Bounds on the charge gap of an eight-site piece of the triangular lattice in the extended Hubbard model

The sites, with one orbital each, lie on a triangular grid:

 1   2   3
       4   5
 6   7       8

The nine nearest-neighbour bonds are 1–2–3–4–5, 6–7, 2–4, 3–5, 4–7 and 5–8. The Hamiltonian is H = −t Σ hᵢⱼ + U Σ nᵢ↑nᵢ↓ + V Σ (nᵢ − 1)(nⱼ − 1), where hᵢⱼ = Σσ (c†ᵢσ cⱼσ + h.c.) hops along a bond. Here t = 1, U = 8 and V = 3 on the bonds, so energies are in units of t.

E(N) is the lowest energy of this finite lattice model with N electrons and any spin. We bound Δ = E(9) + E(7) − 2E(8).

Bounds are rounded outwards (lower ones down, upper ones up). Differences and percentages come from the printed numbers.

The one-electron levels are −2.829, −1.111, −1, −0.178, 0.587, 1, 1.488 and 2.042, so eight free electrons close a shell below a gap of 0.765. Site by site, the frontier orbitals are (0.60, 0.11, −0.31, −0.27, 0.11, 0.28, 0.05, 0.60) at −0.178 and (0.11, −0.07, −0.49, 0.42, −0.07, −0.64, 0.38, 0.11) at 0.587. The interaction alone is least for occupations such as 11111110, 11111111 and 21111111, with 7, 8 and 9 electrons.

energy | N = 7 | N = 8 | N = 9 | second difference
free electrons | −10.058 | −10.236 | −9.649 | 0.765
least interaction energy | 0 | 0 | 8 | 8
best determinant found (upper bounds) | −4.873 | −2.951 | 3.351 | 4.380
Lanczos vector (upper bounds) | −5.988 | −3.779 | 2.261 | 3.831

The Lanczos vectors have spins 1/2, 0 and 1/2. To prove Δ > 0, lower bounds on E(7) and E(9) must add up to more than 2×(−3.779) = −7.558. For each N we minimize ⟨H⟩ over moments for which ⟨A†B⟩ is a positive semidefinite matrix and ⟨A†(Σnᵢ − N)⟩ = 0, averaging over the symmetry (1↔8, 2↔5), and verify the dual solution in interval arithmetic. For N = 7 and 9 every multiplet has a member with total Sᶻ = ½, so that is fixed too. Rung 0 draws A and B from 1, cᵢσ, nᵢ, nᵢ↑nᵢ↓, cᵢ↑cᵢ↓ and the spins Sᵢ, and each later rung adds a family, all together with adjoints, spin-rotated images and i ↔ j.

rung | added | most moments | seconds | E(7) ≥ | E(8) ≥ | E(9) ≥ | Δ ≥ | Δ ≤
0 | – | 246 | 0.2 | −11.703 | −9.768 | −3.323 | −7.468 | 15.809
1 | nᵢ↓cᵢ↑ on the 8 sites | 350 | 0.2 | −9.388 | −6.505 | −1.230 | −3.060 | 9.283
2 | c†c and cc on all 28 pairs (the D, Q and G conditions) | 1906 | 12 | −6.741 | −4.232 | 1.411 | 2.228 | 4.737
3 | Sᶻᵢcⱼ↑ + S⁻ᵢcⱼ↓ on the 9 bonds | 2162 | 19 | −6.690 | −4.119 | 1.437 | 2.305 | 4.511
4 | nᵢcⱼ↑ on the 9 bonds | 2613 | 26 | −6.507 | −4.065 | 1.667 | 2.718 | 4.403
5 | c†ⱼ↓cᵢ↑cᵢ↓ on the 9 bonds | 3216 | 33 | −6.393 | −4.022 | 1.802 | 2.967 | 4.317
6 | Sᶻᵢcₖ↑ + S⁻ᵢcₖ↓ on the 9 pairs i, k two bonds apart | 4051 | 47 | −6.360 | −3.983 | 1.845 | 3.043 | 4.239

Rung 2 is the first to prove Δ > 0. By the last, eight electrons are favoured over both 7 and 9 for every chemical potential between −3.779 + 6.360 = 2.581 and 1.845 + 3.779 = 5.624. From rung 2 on, the interaction provably widens the free gap of 0.765. Rung 5 shows that the determinants' 4.380 is too high. The last brackets on the three energies are 0.372, 0.204 and 0.416 wide, which makes that on Δ 1.196 wide, or 31% of the trial states' |Δ|.

Rung 4 gives these bounds when it is told less about the sector.

rung 4 with | E(7) ≥ | E(8) ≥ | E(9) ≥ | Δ ≥ | Δ ≤
no condition on Sᶻ | −6.601 | −4.065 | 1.586 | 2.543 | 4.403
only ⟨Σnᵢ⟩ = N | −6.607 | −4.066 | 1.585 | 2.536 | 4.405

These are some of the last rung's uncertified moments, with the symmetry-averaged trial states' in brackets.

moment | N = 7 | N = 8 | N = 9
⟨n₁⟩ | 0.877 (0.885) | 1.008 (1.007) | 1.153 (1.174)
⟨n₂⟩ | 0.936 (0.972) | 1.021 (1.035) | 1.080 (1.030)
⟨n₃⟩ | 0.773 (0.725) | 0.972 (0.953) | 1.179 (1.238)
⟨n₄⟩ | 0.772 (0.687) | 0.967 (0.962) | 1.104 (1.156)
⟨n₆⟩ | 0.892 (0.893) | 0.994 (0.994) | 1.101 (1.085)
⟨n₇⟩ | 0.936 (0.980) | 1.011 (1.006) | 1.150 (1.113)
Σ⟨nᵢ↑nᵢ↓⟩ | 0.515 (0.537) | 0.610 (0.584) | 1.507 (1.543)

Around other electron numbers, rung 3 gives:

N | E(N) ≥ | E(N) ≤ | Δ ≥ | trial Δ | Δ ≤
4 | −4.807 | −4.656 | – | – | –
5 | −6.565 | −6.109 | −0.014 | 1.001 | 1.913
6 | −7.425 | −6.561 | −0.133 | 1.025 | 2.753
7 | −6.690 | −5.988 | 0.432 | 1.636 | 3.040
8 | −4.119 | −3.779 | 2.305 | 3.831 | 4.511
9 | 1.437 | 2.261 | 0.339 | 1.712 | 3.360
10 | 8.980 | 10.013 | −0.536 | 0.717 | 2.783
11 | 18.053 | 18.482 | 0.128 | 1.440 | 2.298
12 | 28.112 | 28.391 | – | – | –